Intermediate Hamiltonians for an algebraic well

In the continuum in three dimensions, H = −∇² + V(r) (ħ = 1, mass ½), with V(r) = −400/(1 + r)⁴. Bound the lowest level E with ℓ = 0 and with ℓ = 1, by splitting off a solvable Coulomb Hamiltonian H₀ and projecting the rest on N functions. Errors, in brackets, are relative to the binding energy.

Bounds are rounded outwards (lower ones down, upper ones up), and the Sturmians' κ and Z in the safe direction. Errors come from the printed numbers.

Write H = H₀ + W with W > 0. By Cauchy–Schwarz, W ≥ Σ|i⟩(B⁻¹)ᵢⱼ⟨j| for any N functions, where Bᵢⱼ = ⟨i|1/W|j⟩. Bazley takes H₀'s lowest eigenstates, so the levels are bounded below by those of an N×N matrix, but capped at the first level of H₀ that is left out. Ritz's upper bound uses ⟨i|W|j⟩ in place of B⁻¹. Integrals and eigenvalues are enclosed in interval arithmetic, and errors are measured from the middle of a validated node count's interval. The tables give that matrix's lowest eigenvalue, the cap, and the resulting bounds.

For ℓ = 0, −157.637462 < E < −157.637461, and the next level is between −61.35 and −61.34. The base potential −46/r leaves W = 46/r − 400/(1 + r)⁴. H₀'s levels begin −529, −529/4 and −529/9, and its first two reduced radial functions are r e^(−23r) and (1 − 23r/2)r e^(−23r/2). In the first, ⟨1/W⟩ ≈ 0.00338991, whose inverse 294.993 replaces ⟨W⟩ ≈ 743.687. For N = 2, with normalized functions, B ≈ [[0.00338991, −0.00376563], [−0.00376563, 0.0511832]] and B⁻¹ ≈ [[321.247, 23.6347], [23.6347, 21.2765]].
N | matrix's lowest | cap | lower | Ritz | lower, next level
1 | −234.01 | −529/4 | −235 (49%) | 215 (236%) | −132.3 (116%)
2 | −213.2 | −529/9 | −214 (36%) | −146 (7.4%) | −105.6 (72%)
3 | −206.6 | −529/16 | −207 (31%) | −147.9 (6.2%) | −102.5 (67%)
4 | −204.2 | −21.16 | −205 (30%) | −148.3 (5.9%) | −100.9 (64%)
6 | −202.5 | −529/49 | −203 (29%) | −148.6 (5.7%) | −99.6 (62%)

The deeper base −170/r, tuned for N = 6, has the levels −7225, −7225/4 and −7225/9. In its lowest state, ⟨1/W⟩ ≈ 0.0001092581, whose inverse 9152.64 replaces ⟨W⟩ ≈ 14076.7. For N = 2, with normalized functions, B ≈ [[0.000109258, −0.0000437669], [−0.0000437669, 0.000481892]] and B⁻¹ ≈ [[9498.21, 862.657], [862.657, 2153.50]].
N | matrix's lowest | cap | lower | Ritz | lower, next level
1 | 1927.6 | −7225/4 | −1807 (1050%) | 6852 (4450%) | −1807 (2850%)
2 | 17.4 | −7225/9 | −803 (409%) | 142 (190%) | −803 (1210%)
3 | −147.78 | −7225/16 | −452 (187%) | −134 (15%) | −452 (637%)
4 | −159.18 | −289 | −289 (83%) | −156.4 (0.79%) | −289 (371%)
6 | −159.25 | −7225/49 | −159.3 (1.1%) | −156.63 (0.64%) | −147.5 (140%)
The cap sets the lower bound on E at N = 1, 2, 3 and 4.

Bound Coulomb states are not complete, but the Sturmians Sₙ, which are r e^(−κr) times Laguerre polynomials orthonormal in the weight 1/r, are. With a base −Z/r, they make H₀ + κ² diagonal, with entries 2κ(n + 1) − Z for n = 0, 1, …. Projecting W on Sₙ/r then proves E ≥ −κ² if that diagonal plus B⁻¹ is positive, and no omitted entry is negative. Any Z ≥ 43 keeps W positive, and Z is taken about as large as the omitted entries allow. The Ritz column uses its own κ, at which −κ² is its result. For N = 1, κ = 12.582 and Z = 50.2 give the entries −25.036 and 0.128, and B⁻¹ ≈ 25.0372 lifts the first to 0.0012. For N = 2, κ = 12.5589 and Z = 75 give the entries −49.8822, −24.7644 and 0.3534. Then B ≈ [[0.019201957, −0.0037821266], [−0.0037821266, 0.023456856]], and the sum [[3.903981, 8.672353], [8.672353, 19.26537]] has determinant 0.0019.
N | κ | Z | lower | Sturmian Ritz | time
1 | 12.582 | 50.2 | −158.31 (0.43%) | −125 (21%) | 0.2 s
2 | 12.5589 | 75 | −157.726 (0.056%) | −157.37 (0.17%) | 0.5 s
3 | 12.55552 | 100 | −157.6411 (0.0023%) | −157.49 (0.094%) | 0.8 s
4 | 12.5553797 | 125 | −157.637560 (0.000062%) | −157.6307 (0.0043%) | 1.1 s
From below, one Sturmian beats the best result with six bound states.

For ℓ = 1, −87.1129235 < E < −87.1129233, and the next level is between −31.90 and −31.89. With the base −46/r, H₀'s levels begin −529/4, −529/9 and −529/16, and its first two reduced radial functions are r²e^(−23r/2) and (1 − 23r/6)r²e^(−23r/3). In the first, ⟨1/W⟩ ≈ 0.0374942, whose inverse 26.6708 replaces ⟨W⟩ ≈ 71.5858. For N = 2, with normalized functions, B ≈ [[0.03749422, −0.01703083], [−0.01703083, 0.06258416]] and B⁻¹ ≈ [[30.4324, 8.28148], [8.28148, 18.2321]].
N | matrix's lowest | cap | lower | Ritz | lower, next level
1 | −105.58 | −529/9 | −105.6 (21%) | −60.6 (30%) | −58.8 (84%)
2 | −102.92 | −529/16 | −103.0 (18%) | −78.0 (10%) | −39.5 (24%)
3 | −101.72 | −21.16 | −101.8 (17%) | −80.1 (8.1%) | −39.5 (24%)
4 | −101.12 | −529/36 | −101.2 (16%) | −80.9 (7.1%) | −39.5 (24%)
6 | −100.58 | −529/64 | −100.6 (15%) | −81.6 (6.3%) | −39.4 (24%)

The deeper base −140/r, tuned for N = 6, has the levels −1225, −4900/9 and −306.25. In its lowest state, ⟨1/W⟩ ≈ 0.000616014, whose inverse 1623.34 replaces ⟨W⟩ ≈ 2143.88. For N = 2, with normalized functions, B ≈ [[0.0006160136, −0.0002552858], [−0.0002552858, 0.001745485]] and B⁻¹ ≈ [[1728.08, 252.740], [252.740, 609.871]].
N | matrix's lowest | cap | lower | Ritz | lower, next level
1 | 398.3 | −4900/9 | −545 (526%) | 919 (1150%) | −545 (1610%)
2 | −50.06 | −306.25 | −307 (252%) | −23.5 (73%) | −307 (863%)
3 | −86.322 | −196 | −196 (125%) | −85.5 (1.9%) | −196 (515%)
4 | −87.1323 | −1225/9 | −136.2 (56%) | −87.094 (0.022%) | −137 (330%)
6 | −87.1323 | −76.5625 | −87.133 (0.023%) | −87.094 (0.022%) | −76.6 (140%)
The cap sets the lower bound on E at N = 1, 2, 3 and 4.

With Sturmians, the entries are 2κ(n + 2) − Z. For N = 1, κ = 9.383 and Z = 56 give the entries −18.468 and 0.298, and B⁻¹ ≈ 18.468056 lifts the first to 0.000056. For N = 2, κ = 9.3353 and Z = 74 give the entries −36.6588, −17.9882 and 0.6824. Then B ≈ [[0.026942933, −0.0031323399], [−0.0031323399, 0.026344548]], and the sum [[0.97692, 4.4748], [4.4748, 20.502]] has determinant 0.0050.
N | κ | Z | lower | Sturmian Ritz | time
1 | 9.383 | 56 | −88.05 (1.1%) | −81.9 (6.0%) | 0.2 s
2 | 9.3353 | 74 | −87.148 (0.040%) | −86.13 (1.1%) | 0.5 s
3 | 9.33372 | 93 | −87.1184 (0.0063%) | −87.089 (0.027%) | 0.9 s
4 | 9.3335 | 112 | −87.1143 (0.0016%) | −87.100 (0.015%) | 1.2 s
6 | 9.33343108 | 149 | −87.112936 (0.000014%) | −87.11211 (0.00093%) | 2.1 s
From below, three Sturmians beat the best result with six bound states.